Building a superpotential for the Gaussian well, one function at a time

In the continuum in three dimensions, H = −∇² + V(r) (ħ = 1, mass ½), with V(r) = −60e^(−r²). Bound the lowest level E with ℓ = 3 by factorizing H. Errors are relative to the binding energy.

Bounds are rounded outwards (lower ones down, upper ones up). Errors come from the printed numbers, unless stated otherwise.

For ℓ = 3 and any φ(r), let A = d/dr − 4/r + φ. On reduced radial functions H = A†A + L, where L = V + φ′ + 8φ/r − φ², so E ≥ inf L (Barta), as A†A ≥ 0. If the solution of Au = 0 has a finite norm and energy, it gives the upper bound ⟨L⟩. Maximizing inf L is a convex problem. Of 27 candidate terms, each step adds the one that does best and can be rounded and proved in interval arithmetic, with near ties going to the shorter formula. A few of the others, picked by rank, are compared with it, using unrounded and uncertified optima. The tables give each step's bounds, L at a few radii, and the time to round and prove the lower bound. Errors are measured from the middle of the node count's interval.

1. Alone, r/(1 + r²) leaves an error of 45%. Using r e^(−r) instead would make it about the same, and using 1/(5 + r) instead would make it 1.7 times as large. With φ = 9r/(1 + r²), L = 81/(1 + r²) − 99r²/(1 + r²)² − 60e^(−r²) ≥ −6.46, tightest at r ≈ 0.93. Here u = r⁴ (1 + r²)^(−9/2).
2. Adding r e^(−r²) removes 63% of the error. That gain would be 59% as large with r/√(1 + r²), under 1% with 1/√r and under 1% with a constant. With φ = 12r/(1 + r²) − 4r e^(−r²), L = 108/(1 + r²) − 168r²/(1 + r²)² − 96e^(−r²) + 8r²e^(−r²) + 96r²e^(−r²)/(1 + r²) − 16r²e^(−2r²) ≥ −5.19, tightest at r ≈ 0.85 and 2.2. Here u = r⁴ (1 + r²)⁻⁶ exp(−2e^(−r²)).
3. Adding r e^(−4r²) removes 46% of the error. That gain would be 83% as large with r/(0.25 + r²), under 1% with 1/√r and under 1% with a constant. With φ = 11.8r/(1 + r²) − 3.7r e^(−r²) − 1.9r e^(−4r²), L = 106.2/(1 + r²) − 162.84r²/(1 + r²)² − 93.3e^(−r²) + 7.4r²e^(−r²) + 87.32r²e^(−r²)/(1 + r²) − 13.69r²e^(−2r²) − 17.1e^(−4r²) + 15.2r²e^(−4r²) + 44.84r²e^(−4r²)/(1 + r²) − 14.06r²e^(−5r²) − 3.61r²e^(−8r²) ≥ −4.85, tightest at r ≈ 0.89 and 2.2.
4. Adding r e^(−r) removes 87% of the error. That gain would be 53% as large with r e^(−0.04r²). With φ = −5r/(1 + r²) − 3.9r e^(−r²) − 3.4r e^(−4r²) + 23.209r e^(−r), φ′ = 5(1 + r)(r − 1)/(1 + r²)² + 3.9(2r² − 1)e^(−r²) + 3.4(8r² − 1)e^(−4r²) + 23.209(1 − r)e^(−r) and L ≥ −4.502, tightest at r ≈ 0.57, 0.95 and 1.5.
5. Adding r e^(−2r) removes 57% of the error. That gain would be 60% as large with r/(0.25 + r²). With φ = −2r/(1 + r²) − 1.3r e^(−r²) − 0.45r e^(−4r²) + 20.073r e^(−r) − 10.05r e^(−2r), φ′ = 2(1 + r)(r − 1)/(1 + r²)² + 1.3(2r² − 1)e^(−r²) + 0.45(8r² − 1)e^(−4r²) + 20.073(1 − r)e^(−r) + 10.05(2r − 1)e^(−2r) and L ≥ −4.472, tightest at r ≈ 0.86 and 1.4.

A validated node count gives −4.44949 < E < −4.44948.
step | lower | error | upper | error | L(0.4) | L(0.71) | L(0.97) | L(1.3) | L(2) | time
1 | −6.46 | 45% | −4.19 | 5.8% | 6.93 | −4.45 | −6.41 | −4.08 | −0.74 | 6 ms
2 | −5.19 | 17% | −4.428 | 0.48% | 1.84 | −4.69 | −4.98 | −4.10 | −5.07 | 20 ms
3 | −4.85 | 9.0% | −4.4464 | 0.069% | −3.28 | −4.48 | −4.77 | −4.09 | −4.72 | 50 ms
4 | −4.502 | 1.2% | u ∉ L² | – | −3.640 | −4.457 | −4.498 | −4.462 | −3.716 | 70 ms
5 | −4.472 | 0.51% | u ∉ L² | – | −4.445 | −4.466 | −4.467 | −4.470 | −3.774 | 0.1 s

Refitting without one term multiplies the final unrounded error by 1.5 (r/(1 + r²)), 3.5 (r e^(−r²)), 1.9 (r e^(−4r²)), 15 (r e^(−r)) and 2.4 (r e^(−2r)). At step 5 the dual optimum (uncertified), the lowest-energy distribution that these terms can't rule out, puts probabilities 0.068, 0.601 and 0.331 at r ≈ 0.470, 0.860 and 1.37. Its ⟨r⟩ ≈ 1.00 and ⟨V⟩ ≈ −23.5 compare with the true 1.01 and −23.5.